Relaxation rate of a birth–death process with stimulated and spontaneous emission

A count n = 0, 1, 2, … rises by one at rate b(n) = 3n²/(n² + 4) + 6(n + 1) (cooperative self-activation + stimulated and spontaneous emission) and falls by one at rate d(n) = 0.02n(n − 1)(n − 2) + 8 min(n, 1) (three-body loss + service). Bound the generator's gap Δ, with no cut-off on n.

Bounds are rounded outwards (lower ones down, upper ones up), and the constant B in Hardy's inequality is rounded up. Percentages come from the printed bounds.

For any observable f, the differences f(n+1) − f(n) decay under a tridiagonal matrix whose row n is −d(n), a(n) = b(n) + d(n+1), −b(n+1). Constants drop out, so its lowest level is Δ. A positive trial vector with successive ratios v(n) gives Chen's Barta-type bound Δ ≥ inf κ(n), κ = a(n) − d(n)/v(n−1) − b(n+1)v(n).
With v = 1, κ = (3n⁶ + 3n⁵ − 279n⁴ − 603n³ − 2664n² − 3660n − 6600)/[50(n² + 2n + 5)(n² + 4)] for n ≥ 1, and runs 1.4, −6.9, −6.46, −5.96, −5.47, −285/58, …. Its least value is at n = 1, and gives no bound.

From π(n+1)/π(n) = b(n)/d(n+1), the equilibrium π runs 2.5×10⁻⁷, 1.9×10⁻⁷, 2.9×10⁻⁷, 7.0×10⁻⁷, 2.2×10⁻⁶, 7.6×10⁻⁶, 0.000028, 0.00010, 0.00036, 0.0011, 0.0031, 0.0078, 0.0169, 0.0324, 0.0544, 0.0808, 0.1063, 0.1245, 0.1305, 0.1228, 0.1043, 0.0802, …, with median 18 and peaks at 0 and 18. Hardy's inequality gives Δ ≥ 1/(4B), where B is the largest product of a tail's probability and the resistance Σ1/(πb) between it and the median. From the unrounded π, the largest on each side are 2.47×10⁻⁷ × 1353345 for n ≤ 0 and 0.215 × 0.206 for n ≥ 21. So Δ ≥ 1/(4 × 0.335) ≥ 0.746.

To force κ ≥ x, take p(n) = b(n+1)v(n) from the pivots p(n) = a(n) − x − b(n)d(n)/p(n−1). Long values of b, d and a are shown to five digits, but used unrounded:
n | b | d | a | p at x = 2.28, rounded down | at 2.3, up
0 | 6 | 0 | 14 | 11.7 | 11.7
1 | 12.6 | 8 | 20.6 | 9.7 | 9.69
2 | 19.5 | 8 | 27.62 | 9.25 | 9.23
3 | 339/13 | 8.12 | 34.557 | 9.38 | 9.32
4 | 32.4 | 8.48 | 41.6 | 10 | 9.83
5 | 1119/29 | 9.2 | 7103/145 | 11.2 | 10.6
6 | 44.7 | 10.4 | 56.9 | 13.1 | 10.8
7 | 2691/53 | 12.2 | 65.494 | 15.9 | 5.84
8 | 966/17 | 14.72 | 74.904 | 20 | −70.6
9 | 5343/85 | 18.08 | 7247/85 | 26.1 | –
10 | 1791/26 | 22.4 | 96.685 | 35.2 | –
11 | 74.904 | 27.8 | 109.304 | 47.8 | –
12 | 2994/37 | 34.4 | 123.24 | 62.7 | –
13 | 86.931 | 42.32 | 138.61 | 77.6 | –
14 | 92.94 | 51.68 | 155.54 | 91.3 | –
15 | 98.948 | 62.6 | 174.15 | 104 | –
16 | 6822/65 | 75.2 | 12646/65 | 116 | –
17 | 110.96 | 89.6 | 216.88 | – | –
As p(16) ≥ b(17), continue with v = 1. Then κ(17 + j) − 2.28 ≥ (3j⁶ + 309j⁵ + 12867j⁴ + 275895j³ + 3178302j² + 18236496j + 38612808)/[50(j² + 34j + 293)(j² + 36j + 328)] ≥ 0, so Δ ≥ 2.28. The pivot −70.6 shows that a finite block has a level at or below 2.3, so Δ ≤ 2.3.

The same two tests, with x optimized:
pivots kept | tail v | Δ ≥ | Δ ≤ | width over the best upper bound | seconds
2 | 1 | none | 6.74 | – | 0.2
5 | 1 | none | 2.49 | – | 0.2
7 | 1 | none | 2.311 | – | 0.2
9 | 1 | none | 2.2927 | – | 0.2
11 | 1 | none | 2.29082 | – | 0.2
14 | 1 | 2.254 | 2.29052 | 1.6% | 0.2
16 | 1 | 2.29029 | 2.29049 | 0.0087% | 0.2

So 2.29029 ≤ Δ ≤ 2.29049, a width of 0.0087% of the upper bound. Hardy reaches 33% of that bound. The test function n has ⟨b⟩/Var n ≈ 117.6/9.421, about 5.45 times that bound (uncertified).